NO¹³⁺ at a bond length of 0.16: a two-sided bound from Temple's inequality, with a James–Coolidge function

Electrons 1 and 2 move around two fixed nuclei on the z axis: A, of charge 8, at z = −0.08, and B, of charge 7, at z = 0.08. Electron 1's distances from them are a₁ and b₁, electron 2's are a₂ and b₂, u is the distance between the electrons, and ∇ acts on the coordinates of both. E is the ground-state energy. In atomic units, without the constant Coulomb energy between A and B,
  H = −∇²/2 + V, with V = −8/a₁ − 8/a₂ − 7/b₁ − 7/b₂ + 1/u.
The task is to bound E from both sides, without a basis set. Proved bounds are rounded outwards at each step, starting from unrounded values, and the window comes from the printed bounds.

Use the prolate spheroidal coordinates λ₁ = (a₁ + b₁)/0.16 and μ₁ = (a₁ − b₁)/0.16, let p₁ = λ₁² − μ₁², and likewise for electron 2, so that V = 1/u − 375λ₁/(2p₁) − 375λ₂/(2p₂) + 25μ₁/(2p₁) + 25μ₂/(2p₂). The ground state is unique and positive, so it is a function of λ₁, μ₁, λ₂, μ₂ and u that is symmetric in 1 and 2. With Δ = ∇²,
  |∇λ₁|² = 625(λ₁² − 1)/(4p₁), |∇μ₁|² = 625(1 − μ₁²)/(4p₁), |∇u|² = 2, Δλ₁ = 625λ₁/(2p₁), Δμ₁ = −625μ₁/(2p₁), Δu = 4/u,
  ∇λ₁·∇u = (λ₁(p₁ − λ₂² − μ₂² + 156.25u²) + 2λ₂μ₁μ₂)/(2up₁),
  ∇μ₁·∇u = −(μ₁(−p₁ − λ₂² − μ₂² + 156.25u²) + 2λ₁λ₂μ₂)/(2up₁),
and likewise with 1 and 2 exchanged. The other products of gradients are 0.

Let E₁ be the next level among states of this form. On these states (H − E)(H − E₁) ≥ 0, as no level lies between. For a trial state with mean ⟨H⟩ < E₁ and variance σ² = ⟨H²⟩ − ⟨H⟩², that gives
  ⟨H⟩ − σ²/(E₁ − ⟨H⟩) ≤ E ≤ ⟨H⟩ (Temple's inequality).
E₁ may be replaced by a proved lower bound that is still above ⟨H⟩, but not by a variational estimate, which is too high. So first bound E₁ from below.

Leaving out the repulsion can only lower each level, and leaves sums of two orbital energies. The two orbitals have opposite angular momenta about the axis, and a larger angular momentum costs more. The lowest such state of this form is 1σ², and every other is at least as high as 1σ2σ or 1π².

To bound the orbital energies from below, let T = (k² − ∇²)/2 for one electron, and let −U be its attraction to the nuclei. By the Birman–Schwinger principle, it has as many levels below −k²/2 as kT⁻¹U has eigenvalues above k. For one nucleus of charge Z, that operator's eigenvalues are Z/n, and its eigenfunctions are the Sturmians of shell n, which are hydrogen-like orbitals that all have the exponent k. Keep the shells n ≤ N on each nucleus, and raise its other eigenvalues to Z/(N + 1). The result is the constant 15/(N + 1) plus an operator of finite rank, whose eigenvalues come from the Sturmians' overlaps, such as (1 + kR) exp(−kR) for two 1s Sturmians a distance R apart. Solving for k, separately for each parity in x and y, gives these lower bounds:
  orbital | N = 1 | N = 2 | N = 3
  1σ | −81.41 | −78.13 | −77.38
  2σ | −41.34 | −34.90 | −33.76
  1π | −28.14 | −26.45 | −26.26
Those for N = 3 were verified in interval arithmetic. They give −111.14 for 1σ2σ and −52.52 for 1π², which proves E₁ ≥ −111.14.

Now take ψ = P exp(−S), with P a polynomial and S = α(λ₁ + λ₂) + β(μ₁ + μ₂). Then
  Hψ = (WP + ∇S·∇P − ΔP/2) exp(−S), with W = V + ΔS/2 − |∇S|²/2.
If every term of P has a factor 1 + u/2 or u², the pole 1/u cancels. The variance is the mean square of Hψ/ψ − ⟨H⟩, the deviation of the local energy. The tables of regions show where that is large, but do not steer the search. Each round screens the unused terms in a fixed list of 46, with rough integrals and exponents. It shortlists the three that look best and, at random, up to three that look poorer, optimizes these more accurately, and keeps whichever gives the least σ². From round 4 on, it also keeps the runner-up, not counting near-ties, if that cuts σ² by a further 12% or so. For each state that is kept, P is optimized again after S is rounded. These rounds are only computed, and the last state is then treated rigorously.

Start with S = 0.95(λ₁ + λ₂) + 0.15(μ₁ + μ₂) and P = 1 + u/2.
Then ⟨H⟩ ≈ −146.4 and σ² ≈ 460. Temple's correction is about 460/35 ≈ 13.

Round 1. Of five regions, which may overlap, these have the largest shares of the variance:
  region | probability | share of σ² | mean deviation there
  u < 0.1 | 11% | 23% | 4
  an electron within 0.03 of a nucleus | 4% | 49% | −46
  μ₁μ₂ < −0.4 | 9% | 22% | −20
With the parameters that minimize σ² for each shortlisted term:
  term | its coefficient | ⟨H⟩ | σ²
  (1 + u/2)(λ₁μ₂² + λ₂μ₁²) | 0.067 | −147.26 | 93.0
  (1 + u/2)(μ₁ + μ₂) | no gain (meaning under about 1%)
  u³(λ₁ + λ₂) | no gain
  (1 + u/2)(μ₁² + μ₂²) | 0.18 | −147.39 | 12.5
  (1 + u/2)(λ₁ + λ₂) | no gain
  (1 + u/2)(λ₁μ₁² + λ₂μ₂²) | 0.16 | −147.07 | 89.1
Keep (1 + u/2)(μ₁² + μ₂²). Rounded, S = 0.91(λ₁ + λ₂) + 0.09(μ₁ + μ₂) and P = (1 + u/2)(1 + 0.18(μ₁² + μ₂²)).
Then ⟨H⟩ ≈ −147.39 and σ² ≈ 13. Temple's correction is about 13/36 ≈ 0.36.

Round 2. Of five regions, which may overlap, these have the largest shares of the variance:
  region | probability | share of σ² | mean deviation there
  u < 0.1 | 10% | 25% | −4
  an electron over 0.2 from both nuclei | 30% | 36% | 2.3
  μ₁μ₂ > 0.4 | 11% | 21% | −2.1
With the parameters that minimize σ² for each shortlisted term:
  term | its coefficient | ⟨H⟩ | σ²
  u³ | −1.1 | −147.43 | 9.22
  u³(μ₁²μ₂ + μ₁μ₂²) | no gain
  u² | −0.75 | −147.44 | 6.95
  u²(λ₁ + λ₂) | −0.097 | −147.44 | 8.40
Keep u². Rounded, S = 0.9(λ₁ + λ₂) + 0.09(μ₁ + μ₂) and P = (1 + u/2)(1 + 0.18(μ₁² + μ₂²)) − 0.7u².
Then ⟨H⟩ ≈ −147.44 and σ² ≈ 7.1. Temple's correction is about 7.1/36 ≈ 0.20.

Round 3. Of five regions, which may overlap, these have the largest shares of the variance:
  region | probability | share of σ² | mean deviation there
  an electron within 0.03 of a nucleus | 5% | 31% | within ±0.5
  an electron over 0.2 from both nuclei | 29% | 30% | 1.5
  μ₁μ₂ > 0.4 | 11% | 26% | −0.3
With the parameters that minimize σ² for each shortlisted term:
  term | its coefficient | ⟨H⟩ | σ²
  u³(λ₁ + λ₂) | no gain
  μ₁μ₂u² | −0.26 | −147.45 | 6.45
  u²(λ₁μ₂ + λ₂μ₁) | no gain
  (1 + u/2)(λ₁³ + λ₂³) | −0.00047 | −147.45 | 6.33
  (1 + u/2)(λ₁² + λ₂²) | −0.0038 | −147.46 | 6.01
  (1 + u/2)(μ₁ + μ₂) | −0.017 | −147.44 | 6.84
Keep (1 + u/2)(λ₁² + λ₂²). Rounded, S = 0.89(λ₁ + λ₂) + 0.09(μ₁ + μ₂) and P = (1 + u/2)(1 + 0.18(μ₁² + μ₂²) − 0.004(λ₁² + λ₂²)) − 0.6u².
Then ⟨H⟩ ≈ −147.45 and σ² ≈ 6.2. Temple's correction is about 6.2/36 ≈ 0.17.

Round 4. Of five regions, which may overlap, these have the largest shares of the variance:
  region | probability | share of σ² | mean deviation there
  an electron within 0.03 of a nucleus | 5% | 40% | 1
  an electron over 0.2 from both nuclei | 28% | 33% | 0.6
  μ₁μ₂ > 0.4 | 11% | 24% | within ±0.05
With the parameters that minimize σ² for each shortlisted term:
  term | its coefficient | ⟨H⟩ | σ²
  μ₁μ₂u² | −0.19 | −147.46 | 5.73
  (1 + u/2)(λ₁μ₁ + λ₂μ₂) | no gain
  u²(λ₁μ₂² + λ₂μ₁²) | −0.032 | −147.46 | 5.43
  (1 + u/2)(λ₁μ₂² + λ₂μ₁²) | −0.0064 | −147.46 | 5.39
  (1 + u/2)(λ₁ + λ₂) | 0.082 | −147.46 | 4.39
  u²(μ₁² + μ₂²) | −0.15 | −147.46 | 5.43
Keep (1 + u/2)(λ₁ + λ₂). Rounded, S = 0.938(λ₁ + λ₂) + 0.087(μ₁ + μ₂) and P = (1 + u/2)(1 + 0.22(μ₁² + μ₂²) − 0.01(λ₁² + λ₂²) + 0.08(λ₁ + λ₂)) − 0.8u².
Then ⟨H⟩ ≈ −147.46 and σ² ≈ 4.5. Temple's correction is about 4.5/36 ≈ 0.13.

Round 5. Of five regions, which may overlap, these have the largest shares of the variance:
  region | probability | share of σ² | mean deviation there
  u < 0.1 | 10% | 27% | −1.3
  an electron within 0.03 of a nucleus | 5% | 32% | 1
  μ₁μ₂ > 0.4 | 11% | 25% | −0.5
With the parameters that minimize σ² for each shortlisted term:
  term | its coefficient | ⟨H⟩ | σ²
  μ₁μ₂u² | −0.41 | −147.46 | 3.75
  (1 + u/2)(λ₁³ + λ₂³) | 0.0022 | −147.46 | 3.60
  u²(μ₁ + μ₂) | no gain
  u³ | 1.3 | −147.46 | 3.78
  λ₁λ₂u² | 0.013 | −147.46 | 4.28
  u²(μ₁²μ₂ + μ₁μ₂²) | no gain
The table's best two together give σ² ≈ 3.05.
Keep (1 + u/2)(λ₁³ + λ₂³) and μ₁μ₂u². Rounded, S = 0.94(λ₁ + λ₂) + 0.087(μ₁ + μ₂) and P = (1 + u/2)(1 + 0.23(μ₁² + μ₂²) − 0.026(λ₁² + λ₂²) + 0.12(λ₁ + λ₂) + 0.0023(λ₁³ + λ₂³)) − 0.9u² − 0.4μ₁μ₂u².
Then ⟨H⟩ ≈ −147.46 and σ² ≈ 3.1. Temple's correction is about 3.1/36 ≈ 0.086.

Round 6. With the parameters that minimize σ² for each shortlisted term:
  term | its coefficient | ⟨H⟩ | σ²
  (1 + u/2)(λ₁μ₁² + λ₂μ₂²) | no gain
  u²(μ₁³ + μ₂³) | 0.067 | −147.46 | 2.91
  μ₁μ₂u³ | 0.64 | −147.46 | 2.99
  u³ | 0.70 | −147.46 | 2.90
  (1 + u/2)(λ₁²μ₁ + λ₂²μ₂) | no gain
  (1 + u/2)(μ₁³ + μ₂³) | 0.0068 | −147.46 | 2.74
Keep (1 + u/2)(μ₁³ + μ₂³). Rounded, S = 0.94(λ₁ + λ₂) + 0.09(μ₁ + μ₂) and P = (1 + u/2)(1 + 0.23(μ₁² + μ₂²) − 0.026(λ₁² + λ₂²) + 0.12(λ₁ + λ₂) + 0.0023(λ₁³ + λ₂³) + 0.005(μ₁³ + μ₂³)) − 0.9u² − 0.4μ₁μ₂u².
Then ⟨H⟩ ≈ −147.46 and σ² ≈ 2.8. Temple's correction is about 2.8/36 ≈ 0.078.

Round 7. Of five regions, which may overlap, these have the largest shares of the variance:
  region | probability | share of σ² | mean deviation there
  u < 0.1 | 10% | 33% | −1.1
  an electron within 0.03 of a nucleus | 5% | 37% | within ±0.05
  μ₁μ₂ > 0.4 | 11% | 37% | −0.7
With the parameters that minimize σ² for each shortlisted term:
  term | its coefficient | ⟨H⟩ | σ²
  (1 + u/2)(λ₁μ₁μ₂ + λ₂μ₁μ₂) | 0.0035 | −147.47 | 2.67
  u²(λ₁ + λ₂) | 0.046 | −147.47 | 2.65
  u³ | 0.68 | −147.47 | 2.60
  u²(λ₁μ₁ + λ₂μ₂) | no gain
  (1 + u/2)(λ₁μ₁² + λ₂μ₂²) | no gain
  (1 + u/2)(μ₁ + μ₂) | no gain
Keep u³. Rounded, S = 0.94(λ₁ + λ₂) + 0.09(μ₁ + μ₂) and P = (1 + u/2)(1 + 0.23(μ₁² + μ₂²) − 0.025(λ₁² + λ₂²) + 0.12(λ₁ + λ₂) + 0.002(λ₁³ + λ₂³) + 0.005(μ₁³ + μ₂³)) − 1.2u² − 0.3μ₁μ₂u² + 0.7u³.
Then ⟨H⟩ ≈ −147.47 and σ² ≈ 2.7. Temple's correction is about 2.7/36 ≈ 0.075.

Round 8. With the parameters that minimize σ² for each shortlisted term:
  term | its coefficient | ⟨H⟩ | σ²
  u²(λ₁ + λ₂) | no gain
  (1 + u/2)(λ₁μ₂² + λ₂μ₁²) | 0.0066 | −147.47 | 2.50
  u⁴ | −2.0 | −147.47 | 2.49
  μ₁μ₂u³ | 1.1 | −147.47 | 2.45
  u²(λ₁μ₁μ₂ + λ₂μ₁μ₂) | 0.11 | −147.47 | 2.40
  (1 + u/2)(λ₁μ₁ + λ₂μ₂) | no gain
Keep u²(λ₁μ₁μ₂ + λ₂μ₁μ₂). Rounded, S = 0.94(λ₁ + λ₂) + 0.09(μ₁ + μ₂) and P = (1 + u/2)(1 + 0.23(μ₁² + μ₂²) − 0.024(λ₁² + λ₂²) + 0.117(λ₁ + λ₂) + 0.0019(λ₁³ + λ₂³) + 0.005(μ₁³ + μ₂³)) − 1.3u² − 0.8μ₁μ₂u² + u³ + 0.1u²(λ₁μ₁μ₂ + λ₂μ₁μ₂).
Then ⟨H⟩ ≈ −147.47 and σ² ≈ 2.5. Temple's correction is about 2.5/36 ≈ 0.069.
In one more round, the best shortlisted term cuts σ² by less than 4%, so stop here.

For the last state kept, Neumann's expansion of 1/u reduces the integrals to one dimension, where they were enclosed in interval arithmetic. One term of (Hψ)² has a factor 1/u², which that expansion can't treat. It is the square of a vector's component along the line between the electrons, and where they are close it was bounded by the whole vector's square, which adds a little to the variance. The result is ⟨H⟩ ≈ −147.46561 and σ² ≤ 2.50. Temple's correction is at most 2.50/36.3 ≤ 0.0689, which proves −147.5346 ≤ E ≤ −147.4656, a window of 0.069.